The curvature of the energy in N for atoms coupled to cavities on a star with six arms

The bonds ⟨ij⟩ are 1–2, 1–3, 1–4, 1–5, 1–6, 1–7. N bosonic excitations hop by −Σ t(bᵢ†bⱼ + bⱼ†bᵢ). On sites 2, 3, 4, 5, 6 and 7 a two-level atom holds at most one, at energy δ, and elsewhere a cavity holds any number, at energy 0. With E(N) the lowest eigenvalue, is G = E(N + 1) + E(N − 1) − 2E(N) positive?
  (a) N = 3; t = 1; δ = −8
  (b) N = 3; t = 2; δ = −3

Bounds are rounded outwards (lower ones down, upper ones up). Percentages come from the rounded numbers as printed.

(a) Take N = 2. Use the symmetric wavefunction ψ of the N positions, labelled by the sites' occupations. A hop from a site with n bosons then carries a factor n. No off-diagonal element is positive, so by Perron–Frobenius some ground state is nonnegative and has every symmetry. Up to the site permutations (2 3 4 5 6 7) and (2 3), the amplitudes (with their weights) are ψ₁ on 2000000 (1), ψ₂ on 1100000 (12), ψ₃ on 0110000 (30). The weight w counts the configurations that share an amplitude, times N!/Π nᵢ!. H is symmetric for the squared norm Σ wψ², and ⟨H⟩ = Σ wψ(Hψ)/Σ wψ². On the amplitudes, H acts as
  (Hψ)₁ = −12ψ₂
  (Hψ)₂ = −ψ₁ − 8ψ₂ − 5ψ₃
  (Hψ)₃ = −2ψ₂ − 16ψ₃
For any positive ψ, the lowest level is a weighted average of the entry-by-entry ratios Hψ/ψ, as the overlap of ψ with that nonnegative ground state shows. So the least ratio is a lower bound (Barta), while ⟨H⟩ is an upper bound. ψ = (12, 16, 27) gives Hψ = (−192, −275, −464), with ratios of about −16, −17.19, −17.19. The least gives E(2) ≥ −275/16 = −17.1875, and ⟨H⟩ = (−2304 − 52800 − 375840)/(144 + 3072 + 21870) ≤ −17.1786.

Take N = 3. The amplitudes (with their weights) are ψ₁ on 3000000 (1), ψ₂ on 2100000 (18), ψ₃ on 1110000 (90), ψ₄ on 0111000 (120). Now
  (Hψ)₁ = −18ψ₂
  (Hψ)₂ = −ψ₁ − 8ψ₂ − 10ψ₃
  (Hψ)₃ = −2ψ₂ − 16ψ₃ − 4ψ₄
  (Hψ)₄ = −3ψ₃ − 24ψ₄
ψ = (8, 11, 18, 37) gives Hψ = (−198, −276, −458, −942), with ratios of about −24.75, −25.09, −25.44, −25.46. The least gives E(3) ≥ −942/37 ≥ −25.4595, and ⟨H⟩ = (−1584 − 54648 − 741960 − 4182480)/(64 + 2178 + 29160 + 164280) ≤ −25.4528.

Take N = 4. The amplitudes (with their weights) are ψ₁ on 4000000 (1), ψ₂ on 3100000 (24), ψ₃ on 2110000 (180), ψ₄ on 1111000 (480), ψ₅ on 0111100 (360). Now
  (Hψ)₁ = −24ψ₂
  (Hψ)₂ = −ψ₁ − 8ψ₂ − 15ψ₃
  (Hψ)₃ = −2ψ₂ − 16ψ₃ − 8ψ₄
  (Hψ)₄ = −3ψ₃ − 24ψ₄ − 3ψ₅
  (Hψ)₅ = −4ψ₄ − 32ψ₅
ψ = (2, 2, 3, 6, 16) gives Hψ = (−48, −63, −100, −201, −536), with ratios of about −24, −31.5, −33.33, −33.5, −33.5. The least gives E(4) ≥ −67/2 = −33.5, and ⟨H⟩ = (−96 − 3024 − 54000 − 578880 − 3087360)/(4 + 96 + 1620 + 17280 + 92160) ≤ −33.4955.

Hence G ≥ −33.5 − 17.1875 − 2·(−25.4528) = 0.2181 and G ≤ −33.4955 − 17.1786 − 2·(−25.4595) = 0.2449, a range of 12% of the uncertified numerical value 0.231. So G > 0, and at any chemical potential μ strictly between −8.2653 and −8.0472, E − μN is lower at N = 3 than at 2 or 4.

(b) Take N = 2. Up to the site permutations (2 3 4 5 6 7) and (2 3), the amplitudes (with their weights) are ψ₁ on 2000000 (1), ψ₂ on 1100000 (12), ψ₃ on 0110000 (30). Now
  (Hψ)₁ = −24ψ₂
  (Hψ)₂ = −2ψ₁ − 3ψ₂ − 10ψ₃
  (Hψ)₃ = −4ψ₂ − 6ψ₃
ψ = (19, 10, 6) gives Hψ = (−240, −128, −76), with ratios of about −12.63, −12.8, −12.67. The least gives E(2) ≥ −64/5 = −12.8, and ⟨H⟩ = (−4560 − 15360 − 13680)/(361 + 1200 + 1080) ≤ −12.7224.

Take N = 3. The amplitudes (with their weights) are ψ₁ on 3000000 (1), ψ₂ on 2100000 (18), ψ₃ on 1110000 (90), ψ₄ on 0111000 (120). Now
  (Hψ)₁ = −36ψ₂
  (Hψ)₂ = −2ψ₁ − 3ψ₂ − 20ψ₃
  (Hψ)₃ = −4ψ₂ − 6ψ₃ − 8ψ₄
  (Hψ)₄ = −6ψ₃ − 9ψ₄
ψ = (40, 20, 11, 7) gives Hψ = (−720, −360, −202, −129), with ratios of about −18, −18, −18.36, −18.43. The least gives E(3) ≥ −129/7 ≥ −18.4286, and ⟨H⟩ = (−28800 − 129600 − 199980 − 108360)/(1600 + 7200 + 10890 + 5880) ≤ −18.2534.

Take N = 4. The amplitudes (with their weights) are ψ₁ on 4000000 (1), ψ₂ on 3100000 (24), ψ₃ on 2110000 (180), ψ₄ on 1111000 (480), ψ₅ on 0111100 (360). Now
  (Hψ)₁ = −48ψ₂
  (Hψ)₂ = −2ψ₁ − 3ψ₂ − 30ψ₃
  (Hψ)₃ = −4ψ₂ − 6ψ₃ − 16ψ₄
  (Hψ)₄ = −6ψ₃ − 9ψ₄ − 6ψ₅
  (Hψ)₅ = −8ψ₄ − 12ψ₅
ψ = (31, 15, 8, 5, 4) gives Hψ = (−720, −347, −188, −117, −88), with ratios of about −23.23, −23.13, −23.5, −23.4, −22. The least gives E(4) ≥ −47/2 = −23.5, and ⟨H⟩ = (−22320 − 124920 − 270720 − 280800 − 126720)/(961 + 5400 + 11520 + 12000 + 5760) ≤ −23.1609.

Hence G ≥ −23.5 − 12.8 − 2·(−18.2534) = 0.2068 and G ≤ −23.1609 − 12.7224 − 2·(−18.4286) = 0.9739, a range of 126% of the numerical value 0.607. So G > 0, and at any chemical potential μ strictly between −5.4534 and −5.2466, E − μN is lower at N = 3 than at 2 or 4.